An electron outside a charged metal sphere

The sphere has radius a = 3 and charge 2, and the electron has ℓ = 0. At height z, with the centrifugal term included, v = 0.25/z − 0.25/(z + 6) − 1.5/(z + 3)² + 2/(z + 3). In atomic units H = −½ d²/dz² + V on the continuum z > 0, with a hard wall at 0 and V = −v. Enclose E, the lowest level.

Bounds are rounded outwards (lower ones down, upper ones up). Gaps and percentages come from the printed numbers.

Near 0, v ≈ 0.25/z + 11/24, and far out v ≈ 2/(z + 3) + 13.5/(z + 3)⁴.

The positive function ψ = z (z + 3.5)^(1.75) exp(−0.75z) has
  Hψ/ψ = V − 0.28125 + 0.25/z + 1.8125/(z + 3.5) − 0.65625/(z + 3.5)².
Interval arithmetic shows that this exceeds −0.284 everywhere, so by Barta's theorem E does too.
Some values, each from the unrounded v:
z | z·v | V | Hψ/ψ
0.09 | 0.290 | −3.23 | −0.276
0.3 | 0.379 | −1.26 | −0.278
0.8 | 0.559 | −0.698 | −0.281
2 | 0.868 | −0.434 | −0.282
3 | 1.04 | −0.347 | −0.282
5 | 1.27 | −0.254 | −0.281
8 | 1.46 | −0.183 | −0.280
20 | 1.74 | −0.0870 | −0.280

Temple's E ≥ ⟨H⟩ − variance/(ρ − ⟨H⟩) needs a floor ρ under all but one level. Counting nodes in a staircase below V gives ρ = −0.144. The trial φ = z (1 + 0.41z)exp(−0.66z) has Hφ = z (0.2209 − 0.089298z)exp(−0.66z) + (V + 0.25/z)φ, so ⟨H⟩ ≈ 0.1087 − 0.3902 = −0.2815, the first term being kinetic, with variance 2.76e-5. Subtracting 2.76e-5/0.138 gives E ≥ −0.2817.

Lehmann's and Ritz's bounds from z (1 + (α − 0.25)z)exp(−αz), with a geometric sequence of α chosen afresh in each row. The moments (uncertified) are Ritz's, and the variance is that of the mixture with the highest Temple bound. Gaps are relative to the binding at the best upper bound.
functions | first α | ratio | ⟨z⟩ | ⟨v⟩ | variance | lower | upper | gap/binding | seconds, given the α
1 | 0.66 | – | 3.06 | 0.390 | 2.8e-5 | −0.28169 | −0.28148 | 7.5e-4 | 0.01
2 | 0.75 | 1.2 | 2.98 | 0.394 | 1.2e-5 | −0.281594 | −0.281542 | 1.8e-4 | 0.02
3 | 0.54 | 1.3 | 3.00 | 0.393 | 1.6e-8 | −0.281573146 | −0.281573124 | 7.8e-8 | 0.02

So −0.281573146 ≤ E ≤ −0.281573124. Half of the variance comes from z < 2.5 with one function, and from z < 8.6 with 3. Relative to the binding energy, the earlier lower bound falls short of the best upper one by 0.86% (Barta). The state is bound by about 7660 meV, 0.16 nm above the wall on average.

Some low levels:
level | lower | upper
1 | −0.28158 | −0.28157
2 | −0.14080 | −0.14079
3 | −0.08657 | −0.08656
4 | −0.05895 | −0.05893